Bounds on ground-state correlations in the t–J model on a chain with four-rings and five sites per cell at n = 2/5

Spin-½ electrons move on an infinite one-dimensional lattice with sites A, B, C, D and E in each cell, and the operators c are projected so that no site is doubly occupied. Each cell's bonds, with the far end's cell offset in brackets, are of three types:
  α: A–C, A–E
  β: B–C, B–E, C–D, D–E
  γ: A–E(1), C–A(1)
Coordination numbers are 4 for A, C and E, and 2 for B and D.

  H = Σ_bonds [−t T_ij + J(S_i·S_j − (1/4) n_i n_j)],

with T_ij = Σ_σ (c†_iσ c_jσ + h.c.), n_i = n_i↑ + n_i↓ and S_i the spin at i. Here t = 1 and J = 0.2. There are n = 2/5 electrons per site, or 2 per cell, and e is the ground-state energy per site. What can be proved about ⟨n(C0) n(A1)⟩ and ⟨S(A0)·S(C0)⟩ and about other local means, in any ground state averaged over the translations and point symmetries of H? Sites are named by position, so B1 is site B of cell 1.

Bounds and proved ranges are rounded outwards (lower ends down, upper ends up). Percentages and ratios come from the printed numbers.

Averaging also over spin rotations changes none of the means bounded here. The state's expectation values (moments) have the given density, and obey four more kinds of constraint. Minimizing and maximizing a mean over all symmetric moments that do so is a semidefinite program, whose dual certifies the range.

Positivity: ⟨O†O⟩ ≥ 0 for every O on one bond, and for all linear combinations of the following. Operators are taken from windows: those of radius 0 to 5, counted in bonds, around the site C0 hold 1, 5, 10, 18, 22 and 28 sites. The largest supplies c_i. That of radius 1 supplies S_i; n_i; c†_i c_j; c_i c_j; ñ_i c_j; S_i c_j; S_i S_j; S_i c_l; ñ_i c_l. Here a pair i, j is a bond; l is two bonds from i; ñ_i = n_i − 2/3. Adjoints and all spin components are included. Positivity is also imposed for all O on the sites A0 B0 C0 E1. These involve 692 moments and give e ≥ −0.8718.

Energy: a ground state lies below every trial state. Uncorrelated sites, filled at random, have energy −0.0128. A Fermi sea with one fixed spin direction on each site (a net spin of 0.20 per site) gives e ≤ −0.6726. Matrix-product states of bond dimension 16, 40 and 100 give e ≤ −0.8293, −0.8349 and −0.8354. So the moments' energy is held below −0.8354.

Stationarity: ⟨[H, O]⟩ = 0 for every number-conserving O. A search among O of low degree gave 13 independent equations with no new moments, raising the bound to −0.8709. Of three simple examples, the one most violated without stationarity follows. We write S_ij = ½ c†_i σ c_j + h.c. (σ being the Pauli matrices).
O = Σ_σ c†_iσ c_jσ − h.c., with i = C1, j = A1, gives after merging equivalent terms
  −2⟨n(A1)⟩ + 2⟨n(C1)⟩ − 2⟨T(A1,B1)⟩ + ⟨T(C1,E1)⟩ − ⟨T(A1,A2)⟩ + ⟨T(C1,E2)⟩ + ⟨T(C0,C1)⟩ − 0.1⟨n(B1) T(A1,C1)⟩ + ⟨n(C1) T(A1,B1)⟩ + 0.4⟨S(B1)·S(A1,C1)⟩ − 4⟨S(C1)·S(A1,B1)⟩ − 0.5⟨n(A1) T(C1,E1)⟩ + 0.05⟨n(C1) T(A1,E1)⟩ + 2⟨S(A1)·S(C1,E1)⟩ − 0.2⟨S(C1)·S(A1,E1)⟩ + 0.5⟨n(C1) T(A1,A2)⟩ − 0.05⟨n(A2) T(A1,C1)⟩ − 2⟨S(C1)·S(A1,A2)⟩ + 0.2⟨S(A2)·S(A1,C1)⟩ − 0.5⟨n(A1) T(C1,E2)⟩ + 0.05⟨n(E2) T(A1,C1)⟩ + 2⟨S(A1)·S(C1,E2)⟩ − 0.2⟨S(E2)·S(A1,C1)⟩ + 0.05⟨n(C0) T(A1,C1)⟩ − 0.5⟨n(A1) T(C0,C1)⟩ − 0.2⟨S(C0)·S(A1,C1)⟩ + 2⟨S(A1)·S(C0,C1)⟩ = 0.
Without stationarity, the moments found at the lowest and highest ⟨n(C0) n(A1)⟩ make it 0.51 and −0.47.

Stability: the state is a ground state of H − μN for some chemical potential μ, so ⟨O†[H − μN, O]⟩ ≥ 0. This is imposed for linear combinations of one-site operators from the window of radius 1. Since μ is unknown, they have to conserve N. For Hermitian O it is the sum rule ⟨[O, [H, O]]⟩ ≥ 0:
  O = n(C0) gives ⟨T(A0,C0)⟩ + 2⟨T(B0,C0)⟩ + ⟨T(C0,A1)⟩ ≥ 0;
  O = Sᶻ(C0) gives 0.25⟨T(A0,C0)⟩ − (2/15)⟨S(A0)·S(C0)⟩ + 0.5⟨T(B0,C0)⟩ − (4/15)⟨S(B0)·S(C0)⟩ + 0.25⟨T(C0,A1)⟩ − (2/15)⟨S(C0)·S(A1)⟩ ≥ 0.

The table has the proved ranges as constraints are added, and then as some are weakened again.
constraints | ⟨n(C0) n(A1)⟩ | ⟨S(A0)·S(C0)⟩ | seconds
single bonds and energy | 0.000 to 0.580 | −0.435 to 0.141 | <0.1
positivity and energy | 0.042 to 0.282 | −0.164 to 0.041 | 2
+ stationarity | 0.063 to 0.247 | −0.150 to 0.038 | 3
+ stability | 0.063 to 0.247 | −0.150 to 0.038 | 2
all four, with the mean-field ceiling −0.6726 | 0.000 to 0.408 | −0.288 to 0.095 | 2
no energy ceiling | 0.000 to 0.617 | −0.438 to 0.151 | 3
no energy ceiling and no stability | 0.000 to 0.617 | −0.438 to 0.152 | 2
For ⟨n(C0) n(A1)⟩, stationarity narrows the range by 23%. With no ceiling it is 3.4 times as wide. For ⟨S(A0)·S(C0)⟩, stationarity narrows the range by 8.3%. With no ceiling it is 3.1 times as wide.

With all constraints, the proved ranges are these, beside uncertified values.
mean | bonds apart | proved range | best trial state | mean field
⟨n(B0)⟩ | 0 | 0.244 to 0.413 | 0.353 | 0.252
⟨n(A0)⟩ | 0 | 0.275 to 0.598 | 0.362 | 0.498
⟨n(C0)⟩ | 0 | 0.396 to 0.540 | 0.466 | 0.498
⟨T(A0,C0)⟩ | 1 | 0.269 to 0.650 | 0.524 | 0.273
⟨T(C0,A1)⟩ | 1 | 0.198 to 0.657 | 0.321 | 0.534
⟨T(B0,C0)⟩ | 1 | 0.476 to 0.640 | 0.593 | 0.438
⟨T(B0,A1)⟩ | 2 | −0.069 to 0.359 | 0.115 | 0.001
⟨S(A0)·S(C0)⟩ | 1 | −0.150 to 0.038 | −0.050 | 0.057
⟨S(C0)·S(A1)⟩ | 1 | −0.122 to 0.050 | −0.007 | 0.044
⟨S(B0)·S(C0)⟩ | 1 | −0.085 to 0.007 | −0.059 | 0.019
⟨S(B0)·S(D0)⟩ | 2 | −0.159 to 0.031 | −0.076 | 0.001
⟨S(A0)·S(A1)⟩ | 2 | −0.251 to 0.084 | −0.023 | 0.062
⟨n(C0) n(A1)⟩ | 1 | 0.063 to 0.247 | 0.145 | 0.177
⟨n(B0) n(C0)⟩ | 1 | 0.037 to 0.130 | 0.092 | 0.078
⟨n(A0) n(C0)⟩ | 1 | 0.061 to 0.261 | 0.115 | 0.230
⟨n(B0) n(A1)⟩ | 2 | 0.045 to 0.228 | 0.125 | 0.126

The sign of the spin correlation is left open for ⟨S(A0)·S(C0)⟩, ⟨S(C0)·S(A1)⟩, ⟨S(B0)·S(C0)⟩, ⟨S(B0)·S(D0)⟩ and ⟨S(A0)·S(A1)⟩. The ranges exclude the mean-field value of ⟨T(B0,C0)⟩, ⟨S(A0)·S(C0)⟩ and ⟨S(B0)·S(C0)⟩. The energy itself is known to 4.3% of the 0.8226 gained over the uncorrelated sites: −0.8709 ≤ e ≤ −0.8354.